Euler–Rayleigh sums for a finite-range well in four dimensions

(a) A particle in four dimensions has H = p² − λv, with ħ = 1, v = r²(1 − r²) for r < 1 and v = 0 beyond. Enclose the coupling λ₁ above which it has a negative level. Also bound the next such coupling λ₂ with the same symmetry.
(b) Enclose the coupling λ₁ above which it has a negative level with angular momentum ℓ = 1. The rest is as in (a).
(c) Enclose the coupling λ₁ above which it has a negative level with angular momentum ℓ = 3. The rest is as in (a).

Bounds are rounded outwards (lower ones down, upper ones up). Gaps and percentages come from the rounded numbers as printed.

(a) The lowest state f is radial. Here ∇²f = f″ + 3f′/r, with weight r³. At zero energy f ∝ 1/r² outside, so f′(1) = −2f(1). The regular solution of −∇²f = λvf is Σ(−λ)ᵏfₖ, with f₀ = 1, and each rⁿ in vfₖ puts rⁿ⁺²/((n + 2)(n + 4)) into fₖ₊₁. With cₖ = fₖ(1) + fₖ′(1)/2, Σ(−λ)ᵏcₖ is entire of order ½ and equals Π(1 − λ/λⱼ). Newton's identities give sₖ = Σλⱼ⁻ᵏ, and sₖ^(−1/k) < λ₁ < sₖ₋₁/sₖ.

Order 1:
  f₁ = r⁴/24 − r⁶/48
  c₁ = 1/8 − 1/12 = 1/24
  s₁ = c₁ = 1/24
so λ₁ ≥ 24.

Order 2:
  f₂ = r⁸/1920 − r¹⁰/1920 + r¹²/8064
  c₂ = 1/384 − 1/320 + 1/1152 = 1/2880
  s₂ = c₁s₁ − 2c₂ = 1/576 − 1/1440 = 1/960
so λ₁ ≥ 30.98 and λ₁ ≤ 40.

Order 3:
  f₃ = r¹²/322560 − r¹⁴/215040 + 13r¹⁶/5806080 − r¹⁸/2903040
  c₃ = 1/46080 − 1/26880 + 13/645120 − 1/290304 = 1/829440
  s₃ = c₁s₂ − c₂s₁ + 3c₃ = 1/23040 − 1/69120 + 1/276480 = 1/30720
so λ₁ ≥ 31.318 and λ₁ ≤ 32.

So 31.318 ≤ λ₁ ≤ 32.000, a gap of 2.2% of λ₁ itself. Numerically (uncertified) λ₁ ≈ 31.3494. On the same scale the lower bounds 24.000, 30.980 and 31.318 miss it by 23%, 1.2% and 0.10%, and the upper bounds 40.000 and 32.000 by 28% and 2.1%.

Removing the first term from s₂, which works best, gives λ₂ ≥ (1/960 − 1/32²)^(−1/2) ≥ 123.9, against about 223.9 (uncertified).

(b) Writing ψ = rYf(r), with Y a spherical harmonic, makes f a radial function in 6 dimensions, with ∇²f = f″ + 5f′/r and weight r⁵. At zero energy f ∝ 1/r⁴ outside, so f′(1) = −4f(1). The regular solution of −∇²f = λvf is Σ(−λ)ᵏfₖ, with f₀ = 1, and each rⁿ in vfₖ puts rⁿ⁺²/((n + 2)(n + 6)) into fₖ₊₁. With cₖ = fₖ(1) + fₖ′(1)/4, Σ(−λ)ᵏcₖ is entire of order ½ and equals Π(1 − λ/λⱼ).

Order 1:
  f₁ = r⁴/32 − r⁶/60
  c₁ = 1/16 − 1/24 = 1/48
  s₁ = c₁ = 1/48
so λ₁ ≥ 48.

Order 2:
  f₂ = r⁸/3072 − 23r¹⁰/67200 + r¹²/11520
  c₂ = 1/1024 − 23/19200 + 1/2880 = 29/230400
  s₂ = c₁s₁ − 2c₂ = 1/2304 − 29/115200 = 7/38400
so λ₁ ≥ 74 and λ₁ ≤ 114.3.

Order 3:
  f₃ = r¹²/589824 − 359r¹⁴/135475200 + 173r¹⁶/129024000 − r¹⁸/4561920
  c₃ = 1/147456 − 359/30105600 + 173/25804800 − 1/829440 = 289/812851200
  s₃ = c₁s₂ − c₂s₁ + 3c₃ = 7/1843200 − 29/11059200 + 289/270950400 = 9/4014080
so λ₁ ≥ 76.4 and λ₁ ≤ 81.31.

So 76.40 ≤ λ₁ ≤ 81.31, a gap of 6.4% of λ₁ itself. Numerically (uncertified) λ₁ ≈ 76.792. On the same scale the lower bounds 48.00, 74.00 and 76.40 miss it by 37%, 3.6% and 0.51%, and the upper bounds 114.30 and 81.31 by 49% and 5.9%.

Removing the first term from s₂, which works best, gives λ₂ ≥ (7/38400 − 1/81.31²)^(−1/2) ≥ 179.5, against about 319.2 (uncertified).

(c) Writing ψ = r³Yf(r), with Y a spherical harmonic, makes f a radial function in 10 dimensions, with ∇²f = f″ + 9f′/r and weight r⁹. At zero energy f ∝ 1/r⁸ outside, so f′(1) = −8f(1). The regular solution of −∇²f = λvf is Σ(−λ)ᵏfₖ, with f₀ = 1, and each rⁿ in vfₖ puts rⁿ⁺²/((n + 2)(n + 10)) into fₖ₊₁. With cₖ = fₖ(1) + fₖ′(1)/8, Σ(−λ)ᵏcₖ is entire of order ½ and equals Π(1 − λ/λⱼ).

Order 1:
  f₁ = r⁴/48 − r⁶/84
  c₁ = 1/32 − 1/48 = 1/96
  s₁ = c₁ = 1/96
so λ₁ ≥ 96.

Order 2:
  f₂ = r⁸/6144 − 11r¹⁰/60480 + r¹²/20160
  c₂ = 1/3072 − 11/26880 + 1/8064 = 13/322560
  s₂ = c₁s₁ − 2c₂ = 1/9216 − 13/161280 = 1/35840
so λ₁ ≥ 189 and λ₁ ≤ 374.

Order 3:
  f₃ = r¹²/1474560 − 667r¹⁴/596090880 + r¹⁶/1658880 − r¹⁸/9434880
  c₃ = 1/589824 − 667/216760320 + 1/552960 − 1/2903040 = 107/1300561920
  s₃ = c₁s₂ − c₂s₁ + 3c₃ = 1/3440640 − 13/30965760 + 107/433520640 = 17/144506880
so λ₁ ≥ 204 and λ₁ ≤ 237.2.

So 204.0 ≤ λ₁ ≤ 237.2, a gap of 16% of λ₁ itself. Numerically (uncertified) λ₁ ≈ 208.40. On the same scale the lower bounds 96.0, 189.0 and 204.0 miss it by 54%, 9.3% and 2.1%, and the upper bounds 374.0 and 237.2 by 79% and 14%.

Removing the first term from s₂, which works best, gives λ₂ ≥ (1/35840 − 1/237.2²)^(−1/2) ≥ 314.2, against about 548.9 (uncertified).